Sums of squares for a spin-½ chain with XYY and XZ terms

Each site n ∈ ℤ has a spin ½, with Pauli matrices Xₙ, Yₙ, Zₙ, and

H = Σₙ [XₙYₙ₊₁Yₙ₊₂ − XₙZₙ₊₁].

Bound the ground-state energy per site, e, by writing H as a constant plus squares.

Bounds are rounded outwards (lower ones down, upper ones up), but values after ≈ are rounded to the nearest. Gaps come from the printed numbers.

Term by term, e ≥ −2. Anticommuting terms do better, with a term shared among its translates where that helps: (0.5X₁Y₂Y₃ − X₁Z₂ + 0.5X₂Y₃Y₄)² = 1.5, so e ≥ −√1.5 ≥ −1.225.

A square A†A has a nonnegative mean, and a Pauli string's lies in [−1, 1]. Write ≃ for equality once summed over translates.
A = 7 − 4X₁Z₂ − 2X₂Z₃ + 2X₁Y₂Y₃ + 4X₂Y₃Y₄ has A†A = 89 − 56X₁Z₂ − 28X₂Z₃ + 28X₁Y₂Y₃ − 8X₁Z₂X₃ + 56X₂Y₃Y₄ ≃ 89 − 84X₁Z₂ + 84X₁Y₂Y₃ − 8X₁Z₂X₃.
The summand of H is then ≃ (1/84) A†A − 89/84 + (2/21) X₁Z₂X₃, so e ≥ −89/84 − 2/21 = −97/84 ≈ −1.1548.

A better choice:
B = 12 − 7X₁Z₂ − X₂X₃ − 3X₂Z₃ + 5X₁Y₂Y₃ + 6X₂Y₃Y₄ + X₂Z₃X₄ has B†B = 265 − 6X₄ − 168X₁Z₂ − 24X₂X₃ − 72X₂Z₃ + 12X₃Z₄ + 120X₁Y₂Y₃ − 30X₁Z₂X₃ + 10X₁Z₂Z₃ + 144X₂Y₃Y₄ + 24X₂Z₃X₄ + 10X₁Z₂X₃X₄ ≃ 265 − 6X₁ − 24X₁X₂ − 228X₁Z₂ + 264X₁Y₂Y₃ − 6X₁Z₂X₃ + 10X₁Z₂Z₃ + 10X₁Z₂X₃X₄.
C = 8 − 4X₁Z₂ − 2iX₂Y₃ − 3X₂Z₃ + 2X₃X₄ + 3X₁Y₂Y₃ + 3X₂Y₃Y₄ + X₂Z₃X₄ has C†C = 116 + 12X₃ − 6X₄ − 76X₁Z₂ − 48X₂Z₃ + 28X₃X₄ + 6X₃Z₄ + 32X₁Y₂Y₃ − 18X₁Z₂X₃ + 48X₂Y₃Y₄ + 24X₂Z₃X₄ − 12X₂Z₃Z₄ − 10X₁Z₂X₃X₄ ≃ 116 + 6X₁ + 28X₁X₂ − 118X₁Z₂ + 80X₁Y₂Y₃ + 6X₁Z₂X₃ − 12X₁Z₂Z₃ − 10X₁Z₂X₃X₄.
The summand of H is then ≃ 0.00301 B†B + 0.0026 C†C − 1.09925 + 0.00246 X₁ − 0.00056 X₁X₂ − 0.00692 X₁Z₂ − 0.00264 X₁Y₂Y₃ + 0.00246 X₁Z₂X₃ + 0.0011 X₁Z₂Z₃ − 0.0041 X₁Z₂X₃X₄, so e ≥ −1.11949, after subtracting the sizes of the leftover strings.

Matrix-product states of bond dimension χ give e ≤ −1.002 (χ = 2), −1.015 (χ = 4) and −1.0162 (χ = 8 to 32). From its unrounded means, the best has ⟨B†B⟩ = 24 and ⟨C†C⟩ = 7.1. With their weights these contribute 0.072 + 0.018 = 0.090 to its excess of about 0.103 over −1.11949, and the leftover strings the rest. The best product state found has −0.5379, which puts the correlation energy at about 0.4783. Gaps to −1.0162 below are fractions of that.

A semidefinite program finds the best squares built from all strings, of limited length, in a window of sites, with leftover terms of H bounded by their size:

most factors | most sites spanned | window | strings | e ≥ | gap | time
1 | 1 | 4 | 13 | −2 | 206% | 0.02 s
1 | 1 | 12 | 37 | −2 | 206% | 0.02 s
2 | 2 | 4 | 40 | −1.116 | 21% | 0.04 s
2 | 2 | 10 | 112 | −1.107 | 19% | 0.4 s
2 | 3 | 6 | 100 | −1.065 | 10% | 0.3 s
3 | 3 | 4 | 112 | −1.069 | 11% | 0.2 s
3 | 3 | 6 | 208 | −1.0260 | 2.0% | 3 s
2 | 3 | 10 | 184 | −1.062 | 9.6% | 3 s

So −1.0260 ≤ e ≤ −1.0162. The lower bound comes from the row (3, 3, 6), by a separate certificate that is not printed. The row (2, 3, 6) falls from −1.065 to −1.100 when the squares may not use XₙYₙ₊₁ anywhere, −1.094 without Yₙ, −1.089 without XₙYₙ₊₂, −1.089 without Xₙ, −1.079 without YₙYₙ₊₁, −1.073 without XₙZₙ₊₁, −1.070 without the identity and −1.070 without ZₙYₙ₊₁. Other strings, which it uses no more than these, were not tested.

uncertified mean | best row's optimum | trial state
XₙYₙ₊₁Yₙ₊₂ | −0.471 | −0.447
XₙZₙ₊₁ | 0.555 | 0.569
Xₙ | −0.438 | −0.478
XₙXₙ₊₁ | 0.110 | 0.100
XₙZₙ₊₁Xₙ₊₂ | −0.661 | −0.679
XₙZₙ₊₁Zₙ₊₂ | −0.091 | −0.132
XₙZₙ₊₁Xₙ₊₂Xₙ₊₃ | 0.345 | 0.341